The Jordan–Wigner solution of the XY model on an open chain of four sites

Each site has a spin ½ with Pauli matrices X, Y, Z, and a string is a product of these. Enclose the lowest eigenvalue E₀ of
  (a) H = −X₁X₂ − X₂X₃ − X₃X₄ + 2Y₁Y₂ + 2Y₂Y₃ + 2Y₃Y₄
  (b) H = −X₁X₂ − 2X₂X₃ − X₃X₄ + 2Y₁Y₂ − 3Y₂Y₃ + 2Y₃Y₄
  (c) H = −X₁X₂ − X₂X₃ − X₃X₄ + Y₁Y₂ + Y₂Y₃ + Y₃Y₄
  (d) H = −X₁X₂ − 3X₂X₃ − X₃X₄ − Y₁Y₂ − 2Y₂Y₃ − Y₃Y₄

Bounds, including intermediate ones, are rounded outwards (lower ones down, upper ones up). Percentages come from the rounded numbers as printed.

(a) Let aⱼ = Z₁⋯Zⱼ₋₁Xⱼ and bⱼ = Z₁⋯Zⱼ₋₁Yⱼ, which all anticommute and square to 1. Then X₁X₂ = ia₂b₁, X₂X₃ = ia₃b₂, X₃X₄ = ia₄b₃, Y₁Y₂ = ia₁b₂, Y₂Y₃ = ia₂b₃, Y₃Y₄ = ia₃b₄. So H = Σ Mⱼₖ iaⱼbₖ. Rotating the a's and the b's separately makes M diagonal, so the levels are Σ ±ε over its singular values ε.

Here M = [[0, 2, 0, 0], [−1, 0, 2, 0], [0, −1, 0, 2], [0, 0, −1, 0]] and MMᵀ = [[4, 0, −2, 0], [0, 5, 0, −2], [−2, 0, 5, 0], [0, −2, 0, 1]], with characteristic polynomial x⁴ − 15x³ + 71x² − 105x + 16 = (x² − 6x + 1)(x² − 9x + 16). Its roots x = ε² give
  ε² = 3 − 2√2, so 0.414 < ε < 0.415
  ε² = 3 + 2√2, so 2.414 < ε < 2.415
  ε² = 9/2 − √17/2, so 1.561 < ε < 1.562
  ε² = 9/2 + √17/2, so 2.561 < ε < 2.562
The lowest level is at least −0.415 − 1.562 − 2.415 − 2.562 = −6.954 and at most −6.950.

So −6.954 ≤ E₀ ≤ −6.950, and the gap 2ε to the next level is at least 0.828. The term-by-term bound, −9, is 29% deeper than this lower bound.

(b) Here M = [[0, 2, 0, 0], [−1, 0, −3, 0], [0, −2, 0, 2], [0, 0, −1, 0]] and MMᵀ = [[4, 0, −4, 0], [0, 10, 0, 3], [−4, 0, 8, 0], [0, 3, 0, 1]], with characteristic polynomial x⁴ − 23x³ + 149x² − 188x + 16 = (x² − 11x + 1)(x² − 12x + 16). Its roots x = ε² give
  ε² = 11/2 − 3√13/2, so 0.302 < ε < 0.303
  ε² = 11/2 + 3√13/2, so 3.302 < ε < 3.303
  ε² = 6 − 2√5, so 1.236 < ε < 1.237
  ε² = 6 + 2√5, so 3.236 < ε < 3.237
The lowest level is at least −0.303 − 1.237 − 3.237 − 3.303 = −8.08 and at most −8.076.

So −8.080 ≤ E₀ ≤ −8.076, and the gap 2ε to the next level is at least 0.604. The term-by-term bound, −11, is 36% deeper than this lower bound.

(c) Here M = [[0, 1, 0, 0], [−1, 0, 1, 0], [0, −1, 0, 1], [0, 0, −1, 0]] and MMᵀ = [[1, 0, −1, 0], [0, 2, 0, −1], [−1, 0, 2, 0], [0, −1, 0, 1]], with characteristic polynomial x⁴ − 6x³ + 11x² − 6x + 1 = (x² − 3x + 1)². Its roots x = ε² give
  ε² = 3/2 − √5/2, so 0.618 < ε < 0.619, twice
  ε² = 3/2 + √5/2, so 1.618 < ε < 1.619, twice
The lowest level is at least −0.619 − 0.619 − 1.619 − 1.619 = −4.476 and at most −4.472.

So −4.476 ≤ E₀ ≤ −4.472, and the gap 2ε to the next level is at least 1.236. The term-by-term bound, −6, is 34% deeper than this lower bound.

(d) Here M = [[0, −1, 0, 0], [−1, 0, −2, 0], [0, −3, 0, −1], [0, 0, −1, 0]] and MMᵀ = [[1, 0, 3, 0], [0, 5, 0, 2], [3, 0, 10, 0], [0, 2, 0, 1]], with characteristic polynomial x⁴ − 17x³ + 68x² − 17x + 1 = (x² − 11x + 1)(x² − 6x + 1). Its roots x = ε² give
  ε² = 11/2 − 3√13/2, so 0.302 < ε < 0.303
  ε² = 11/2 + 3√13/2, so 3.302 < ε < 3.303
  ε² = 3 − 2√2, so 0.414 < ε < 0.415
  ε² = 3 + 2√2, so 2.414 < ε < 2.415
The lowest level is at least −0.303 − 0.415 − 2.415 − 3.303 = −6.436 and at most −6.432.

So −6.436 ≤ E₀ ≤ −6.432, and the gap 2ε to the next level is at least 0.604. The term-by-term bound, −9, is 40% deeper than this lower bound.